Testing eight moments of two boson modes

The a are boson annihilation operators. Does any state have these means?
  (a) ⟨a₁⟩ = 0.06, ⟨a₂⟩ = −0.08, ⟨a₁†a₁⟩ = 1.46, ⟨a₂†a₁⟩ = 0.24, ⟨a₂†a₂⟩ = 0.52, ⟨a₂†a₂²⟩ = −0.08, ⟨a₂†a₁a₂⟩ = 0.06, ⟨a₂†²a₂²⟩ = 0.32
  (b) ⟨a₁⟩ = 0.4, ⟨a₂⟩ = 0.4, ⟨a₁†a₁⟩ = 0.2, ⟨a₂†a₁⟩ = 0.16, ⟨a₂†a₂⟩ = 0.8, ⟨a₂†a₂²⟩ = 0, ⟨a₂†a₁a₂⟩ = 0.32, ⟨a₂†²a₂²⟩ = 0
  (c) ⟨a₁⟩ = 0.4, ⟨a₂⟩ = 0.2, ⟨a₁†a₁⟩ = 0.9, ⟨a₂†a₁⟩ = 0.25, ⟨a₂†a₂⟩ = 0.1, ⟨a₂†a₂²⟩ = −0.1, ⟨a₂†a₁a₂⟩ = 0.05, ⟨a₂†²a₂²⟩ = 0
  (d) ⟨a₁⟩ = 0.2, ⟨a₂⟩ = −0.35, ⟨a₁†a₁⟩ = 0.5, ⟨a₂†a₁⟩ = 0.1, ⟨a₂†a₂⟩ = 0.25, ⟨a₂†a₂²⟩ = −0.2, ⟨a₂†a₁a₂⟩ = 0.2, ⟨a₂†²a₂²⟩ = 0.1

(a) For A = x₁ + x₂·a₁ + x₃·a₂ + x₄·a₂†a₂ with real x, every state has ⟨A†A⟩ = xᵀMx ≥ 0. Here Mᵢⱼ is the real part of ⟨Oᵢ†Oⱼ⟩, for the operators O in A. The given means are real, so the adjoint of each operator has the same mean:
  M₁₁ = 1; M₁₂ = ⟨a₁⟩; M₁₃ = ⟨a₂⟩; M₁₄ = ⟨a₂†a₂⟩
  M₂₂ = ⟨a₁†a₁⟩; M₂₃ = ⟨a₂†a₁⟩; M₂₄ = ⟨a₂†a₁a₂⟩
  M₃₃ = ⟨a₂†a₂⟩; M₃₄ = ⟨a₂†a₂²⟩
  M₄₄ = ⟨a₂†a₂⟩ + ⟨a₂†²a₂²⟩
With the given numbers, M = [[1, 0.06, −0.08, 0.52], [0.06, 1.46, 0.24, 0.06], [−0.08, 0.24, 0.52, −0.08], [0.52, 0.06, −0.08, 0.84]]. No principal 2 × 2 minor is negative. Completing squares,
  50xᵀMx = (2/13)(−2x₁ + 6x₂ + 13x₃ − 2x₄)² + (3/2782)(214x₁ + 21x₂ + 110x₄)² + (2/40553)(63x₂ + 758x₄)² + (50627/758)x₂².

No square has a negative coefficient, which proves nothing by itself. But the means are those of (a₂† + 3a₁†a₂† + 4a₁†² − 2a₂†²)|0⟩, of squared norm 50.

(b) With the given numbers, M = [[1, 0.4, 0.4, 0.8], [0.4, 0.2, 0.16, 0.32], [0.4, 0.16, 0.8, 0], [0.8, 0.32, 0, 0.8]]. Completing squares,
  25xᵀMx = (4/5)(5x₁ + 2x₂ + 5x₄)² + (1/5)(5x₁ + 2x₂ + 10x₃)² + x₂².

The means pass, and are those of (2 + a₁† + 4a₂† + 2a₁†a₂†)|0⟩, of squared norm 25.

(c) With the given numbers, M = [[1, 0.4, 0.2, 0.1], [0.4, 0.9, 0.25, 0.05], [0.2, 0.25, 0.1, −0.1], [0.1, 0.05, −0.1, 0.1]]. Completing squares,
  20xᵀMx = (1/2)(4x₁ + 5x₂ + 2x₃ − 2x₄)² + (1/3)(6x₁ − x₂ + 3x₄)² + (1/186)(31x₂ + 42x₄)² − (387/31)x₄².

The squared forms are independent, so a negative coefficient makes xᵀMx negative for some x, and no state has these means. For example, A = a₁ − 2a₂ − 2a₂†a₂ demands −4⟨a₂†a₁⟩ + ⟨a₁†a₁⟩ + 8⟨a₂†a₂⟩ − 4⟨a₂†a₁a₂⟩ + 8⟨a₂†a₂²⟩ + 4⟨a₂†²a₂²⟩ ≥ 0, but −4·0.25 + 0.9 + 8·0.1 − 4·0.05 + 8·(−0.1) = −0.3.

(d) With the given numbers, M = [[1, 0.2, −0.35, 0.25], [0.2, 0.5, 0.1, 0.2], [−0.35, 0.1, 0.25, −0.2], [0.25, 0.2, −0.2, 0.35]]. Completing squares,
  20xᵀMx = (2/5)(2x₁ + 5x₂ + x₃ + 2x₄)² + (1/115)(−39x₁ + 23x₃ − 24x₄)² + (1/207)(−109x₁ + 9x₄)² − (470/9)x₁².

No state has these means: A = 1 − a₁ + 2a₂ + a₂†a₂ demands 1 − 2⟨a₁⟩ + 4⟨a₂⟩ − 4⟨a₂†a₁⟩ + ⟨a₁†a₁⟩ + 7⟨a₂†a₂⟩ − 2⟨a₂†a₁a₂⟩ + 4⟨a₂†a₂²⟩ + ⟨a₂†²a₂²⟩ ≥ 0, but 1 − 2·0.2 + 4·(−0.35) − 4·0.1 + 0.5 + 7·0.25 − 2·0.2 + 4·(−0.2) + 0.1 = −0.05.